⁶⁷Zn in the p3/2–f5/2–p1/2 shell model with a surface delta force, spin 1/2

⁶⁷Zn is modelled as two protons and nine neutrons outside an inert ⁵⁶Ni core, in the finite basis of the orbits 1p3/2, 0f5/2 and 1p1/2 at ε = 0, 0.8 and 1.1 MeV. They interact only through the surface delta force −4πA δ(Ω₁₂), with all radial integrals set to 1 and A = 0.4 MeV for pairs of isospin 0 and 0.25 MeV for isospin 1. Bound E, the lowest of the 199 levels with spin I = 1/2.

Bounds are rounded outwards (lower ones down, upper ones up). Gaps come from the printed numbers, and each set of other percentages is rounded to sum to 100%, counting any unlisted rest.

Diagonal elements of the interaction V, in MeV:
p3/2–p3/2, J = 0…3: −0.50, −0.48, −0.10, −0.48
p3/2–f5/2, J = 1…4: −1.44, −0.57, −0.30, −0.57 (T = 0) and 0, −0.09, 0, −0.29 (T = 1)
p3/2–p1/2, J = 1, 2: −0.80, −0.48 (T = 0) and 0, −0.20 (T = 1)
f5/2–f5/2, J = 0…5: −0.75, −0.65, −0.17, −0.37, −0.07, −0.57
f5/2–p1/2, J = 2, 3: −0.32, −0.80 (T = 0) and −0.30, 0 (T = 1)
p1/2–p1/2, J = 0, 1: −0.25, −0.40
Between J = 0 pairs in p3/2, f5/2, p1/2, V ≈ [−0.50, −0.61, −0.35; −0.61, −0.75, −0.43; −0.35, −0.43, −0.25].

Average over all determinants of protons (p3/2)², neutrons (p3/2)⁴ (f5/2)⁵. Pair counts times means of the unrounded V, isospin 0 then 1, are 5·(−0.4800) + 10·(−0.1667) for p3/2–p3/2, 5·(−0.6000) + 25·(−0.1250) for p3/2–f5/2 and 10·(−0.1500) for f5/2–f5/2. With Σε = 4, this centroid, taken without regard to spin, is −7.69.

H is the sum over 55 pairs of V + (ε₁ + ε₂)/10, whose lowest eigenvalues, with their (J, T), are at least −2.285 (1, 0), −1.389 (0, 1), −1.290 (1, 0) and −1.257 (2, 0). So E ≥ 55·(−2.285) ≥ −125.68. By Sasaki's bound one pair state holds at most (11 − 1)/2 = 5 pairs, so filling the multiplets gives E ≥ 15·(−2.285) + 15·(−1.389) + 15·(−1.290) + 10·(−1.257) ≥ −87.03.

Minimizing ⟨H⟩ over two-body density matrices that obey necessary conditions gives a lower bound. Coupled to good angular momentum, the matrix has 63 entries, with ⟨I²⟩ = 3/4 and ⟨T²⟩ ≥ 63/4. D, Q and G require ⟨O†O⟩ ≥ 0 for O = aa, a†a† and a†a, and T1 and T2 require ⟨O†O + OO†⟩ ≥ 0 for a†a†a† and a†a†a, in blocks labelled by the rank and isospin of O. Where a row's optimum clearly violates a block not yet imposed, one is named. The last row gives up isospin averaging, to fix exactly Z = 2 valence protons.
conditions | blocks, largest size | E ≥ | gap | violated eigenvalue | time
D | 10, 5 | −54.11 | 2020% | G(1, 0): −3.1 | 30 ms
DQ | 20, 5 | −53.07 | 1972% | G(1, 0): −3.1 | 40 ms
DG | 22, 8 | −17.69 | 357% | T2(1/2, 1/2): −0.31 | 80 ms
DQG | 32, 8 | −17.69 | 357% | T2(1/2, 1/2): −0.31 | 0.1 s
+T1 | 45, 22 | −15.56 | 259% | T2(3/2, 1/2): −0.20 | 0.2 s
+T2 | 60, 66 | −12.75 | 131% | – | 1 s
+sharp Z | 64, 130 | −10.68 | 37% | – | 12 s
From above, diagonalization (1,935 states, 0.5 s) gives −9.88. So −10.68 ≤ E ≤ −9.88 MeV, with the lower bound from the +sharp Z row, whose own certificate isn't printed. Gaps to that upper bound are shares of 2.19 MeV, the trial state's gain below the centroid.

In the trial state, the DQG certificate's squares make up its gap of 7.81 MeV (G 81%, D 19%). Of its 12 G blocks, these matter most. Listed, from unrounded values, are the lowest eigenvalue at the DQ optimum, the MeV lost if the block is dropped, its squares' value in the trial state, and the main transitions in its leading square (where that is well determined).
block | eigenvalue | loss | value | transitions
(1, 0) | −3.06 | 4.2 | 0.26 | 64% f5/2→p3/2, 17% p3/2→p3/2, 12% p1/2→p1/2
(3, 0) | −1.33 | 2.8 | 0.69 | 42% p1/2→f5/2, 27% f5/2→f5/2, 14% f5/2→p1/2
(2, 1) | −0.56 | 1.8 | 2.99 | 19% f5/2→p1/2, 18% f5/2→f5/2, 18% p1/2→f5/2
(2, 0) | −2.59 | 1.8 | 0.69 | 44% f5/2→p3/2, 15% p1/2→p3/2, 13% p1/2→f5/2
(1, 1) | −1.17 | 0.43 | 1.44 | 31% f5/2→p3/2, 28% p3/2→f5/2, 25% f5/2→f5/2
(0, 0) | −0.67 | 0.066 | 0.14 | –
(4, 0) | −0.51 | 0.013 | 0.09 | 79% f5/2→f5/2, 11% f5/2→p3/2, 10% p3/2→f5/2

The orbits' occupations (uncertified), and the number of pairs in the fullest J = 0 isotriplet:
optimum | p3/2 | f5/2 | p1/2 | pairs
DQ | 4.00 | 5.00 | 2.00 | 18.85
DQG | 3.76 | 5.47 | 1.77 | 0.99
+T1 | 4.16 | 5.40 | 1.44 | 0.85
+T2 | 5.06 | 4.63 | 1.31 | 1.79
diagonalization | 5.26 | 4.36 | 1.38 | 1.99

The lowest level of each of these spins, with the same H, has these two lower bounds and upper bound:
I | DQG | +T2, proton number fixed exactly | E ≤
1/2 | −17.69 | −10.68 | −9.88
3/2 | −17.58 | −10.57 | −9.77
5/2 | −17.41 | −10.38 | −9.91
7/2 | −17.16 | −10.09 | −9.47
9/2 | −16.84 | −9.69 | −9.08
11/2 | −16.45 | −9.17 | −8.71
13/2 | −15.97 | −8.51 | −8.13
These figures can't order I = 1/2, 3/2 or 7/2 against I = 5/2. Above the I = 5/2 level, I = 9/2 lies at 0.22 to 1.30, I = 11/2 lies at 0.74 to 1.67 and I = 13/2 lies at 1.40 to 2.25 MeV.